Casimir inequalities for a spin-(1, ½, ½) Heisenberg strip with three sites, one triangle and three squares per cell

Each cell n ∈ ℤ has spins aₙ, bₙ and cₙ of lengths 1, ½ and ½ (ħ = 1), and

H = Σₙ [aₙ·bₙ + aₙ·cₙ + aₙ·bₙ₊₁ + bₙ·cₙ + cₙ·aₙ₊₁ + cₙ·aₙ₊₂].

Bound the ground-state energy per cell, e, in exact rationals by adding angular momenta.

Bounds and percentage ranges are rounded outwards (lower ends down, upper ends up), but a fraction's decimal after ≈ is rounded to the nearest. The gap and percentages come from the printed bounds.

Averaged over n, let x = ⟨aₙ·bₙ⟩, y = ⟨aₙ·cₙ⟩, z = ⟨aₙ·bₙ₊₁⟩, u = ⟨bₙ·cₙ⟩, v = ⟨cₙ·aₙ₊₁⟩ and w = ⟨cₙ·aₙ₊₂⟩, so that e = x + y + z + u + v + w. A block here is two groups of spins, with one coupling inside each and one between them. The pairs in a group of total length A add up to [A(A + 1) − Σs(s + 1)]/2, and groups of lengths A ≥ B have a scalar product in [−B(A + 1), AB]. A block's lowest level is a linear inequality on the means, and a linear program combines these.

Single bonds give x ≥ −1, y ≥ −1, z ≥ −1, u ≥ −3/4, v ≥ −1 and w ≥ −1, so e ≥ −1 − 1 − 1 − 3/4 − 1 − 1 = −23/4 = −5.75.

Blocks of three spins:
- With b₁ + c₁ of length 0 or 1, a₁·(b₁ + c₁) + 2 b₁·c₁ is at least 0 − 3/2 = −3/2 or −2 + 1/2 = −3/2, so x + y + 2u ≥ −3/2 (the last optimum had −7/2).
- b₂·(a₁ + a₂) ≥ −½×(2 + 1), so x + z ≥ −3/2 (was −2).
- c₁·(a₁ + a₂) ≥ −½×(2 + 1), so y + v ≥ −3/2 (was −2).
- c₁·(a₁ + a₃) ≥ −½×(2 + 1), so y + w ≥ −3/2 (was −2).
- c₁·(a₂ + a₃) ≥ −½×(2 + 1), so v + w ≥ −3/2 (was −2).
Then e = (1/2)(x + y + 2u) + (1/2)(x + z) + (1/4)(y + v) + (1/4)(y + w) + (1/2)z + (3/4)(v + w) ≥ −3/4 − 3/4 − 3/8 − 3/8 − 1/2 − 9/8 = −31/8 = −3.875. An optimal point is x = −1/2, y = −3/4, z = −1, u = −1/8, v = −3/4, w = −3/4.

Blocks of four spins:
- c₁·(a₁ + a₂ + a₃) ≥ −½×(3 + 1), so y + v + w ≥ −2 (was −9/4).
Then e = (1/2)(x + y + 2u) + (1/2)(x + z) + (1/2)(y + v + w) + (1/2)z + (1/2)(v + w) ≥ −3/4 − 3/4 − 1 − 1/2 − 3/4 = −15/4 = −3.75. An optimal point is x = −1/2, y = −1/2, z = −1, u = −1/4, v = −1/2, w = −1. Such blocks of five or six gain nothing in x, y, z, u, v and w alone.

Bring in the uncoupled p = ⟨cₙ·bₙ₊₁⟩ and q = ⟨bₙ·bₙ₊₁⟩, which must cancel in the end:
- (a₁ + b₁ + c₁ + b₂)² ≥ 3/4 (spin ½ or more) puts its six pairs' sum at or above (3/4 − 2 − 3×3/4)/2, so x + y + z + u + p + q ≥ −7/4.
- With b₁ + c₁ of length 0 or 1, −2 b₂·(b₁ + c₁) + b₁·c₁ is at least 0 − 3/4 = −3/4 or −1 + 1/4 = −3/4, so u − 2p − 2q ≥ −3/4.
Then e = (2/3)(x + y + z + u + p + q) + (1/3)(x + z) + (1/3)(y + v + w) + (1/3)(u − 2p − 2q) + (2/3)(v + w) ≥ −7/6 − 1/2 − 2/3 − 1/4 − 1 = −43/12 ≈ −3.5833. An optimal point is x = −5/6, y = −1/2, z = −2/3, u = −1/12, v = −11/18, w = −8/9, p = 13/108, q = 23/108.

All two-group blocks of up to six among nine consecutive spins (ordered a₁, b₁, c₁, a₂, …), with 24 unknowns, give e ≥ −13/4 = −3.25 from 9 inequalities, a separate certificate that is not printed. The uncoupled p and q were picked with hindsight, by trying subsets of the means in this program's certificate.

From above, take products of blocks in which two groups at full length are coupled to their least total spin. The projection theorem gives the moments, and a bond between blocks has their product. Periods of 1, 2 and 3 cells were searched.
- Single spins, repeated every cell: point a₁ up and b₁, c₁ down. Then x = −1/2, y = −1/2, z = −1/2, u = 1/4, v = −1/2 and w = −1/2, so e ≤ −9/4 = −2.25.
- Pairs: nothing lower was found.
- Up to four spins, repeated every two cells: couple a₁ + a₂ (spin 2) with c₁ + b₂ (spin 1) to total spin 1, pointing up, so that, for example, ⟨a₁·c₁⟩ = −3/4, ⟨aᶻ₁⟩ = 3/4 and ⟨cᶻ₁⟩ = −1/4; point b₁, c₂ down. Then x = (−3/8 − 3/4)/2 = −9/16, y = (−3/4 − 3/8)/2 = −9/16, z = (−3/4 − 3/8)/2 = −9/16, u = 1/8, v = (−3/4 − 3/8)/2 = −9/16 and w = (−3/16 − 3/8)/2 = −9/32, so e ≤ −77/32 ≈ −2.4063.

Numerically, locally translation-invariant density matrices on 9 spins certify e ≥ −3.186 (0.7 s for the best cluster tried), and a matrix-product state of bond dimension 32 certifies e ≤ −3.075 (1 s). The gap between the rational bounds −13/4 (from all two-group blocks) and −77/32 is 0.844, about 27% of |e| ≈ 3.075. By the numerical bounds, the rational lower bound's own error is 7 to 21% of that gap.

The matrix-product state has x = −0.656, y = −0.545, z = −0.739, u = 0.146, v = −0.678, w = −0.603, p = 0.221 and q = 0.197 (uncertified). Its excess over −43/12 is the sum of each inequality's slack times its multiplier:

inequality | slack | multiplier | product
x + y + z + u + p + q ≥ −7/4 | 0.374 | 2/3 | 0.249
x + z ≥ −3/2 | 0.105 | 1/3 | 0.035
y + v + w ≥ −2 | 0.174 | 1/3 | 0.058
u − 2p − 2q ≥ −3/4 | 0.060 | 1/3 | 0.020
v + w ≥ −3/2 | 0.219 | 2/3 | 0.146

These products, from the rounded means, add up to 0.508.

With coupling J on the w bonds, e = x + y + z + u + v + Jw. Leaving out the uncoupled pairs, the inequalities above give:

J | optimal x, y, z, u, v, w | e ≥
0 to 1 | −1/2, −1/2, −1, −1/4, −1, −1/2 | −13/4 − (1/2)J
1 to 4 | −1/2, −1/2, −1, −1/4, −1/2, −1 | −11/4 − J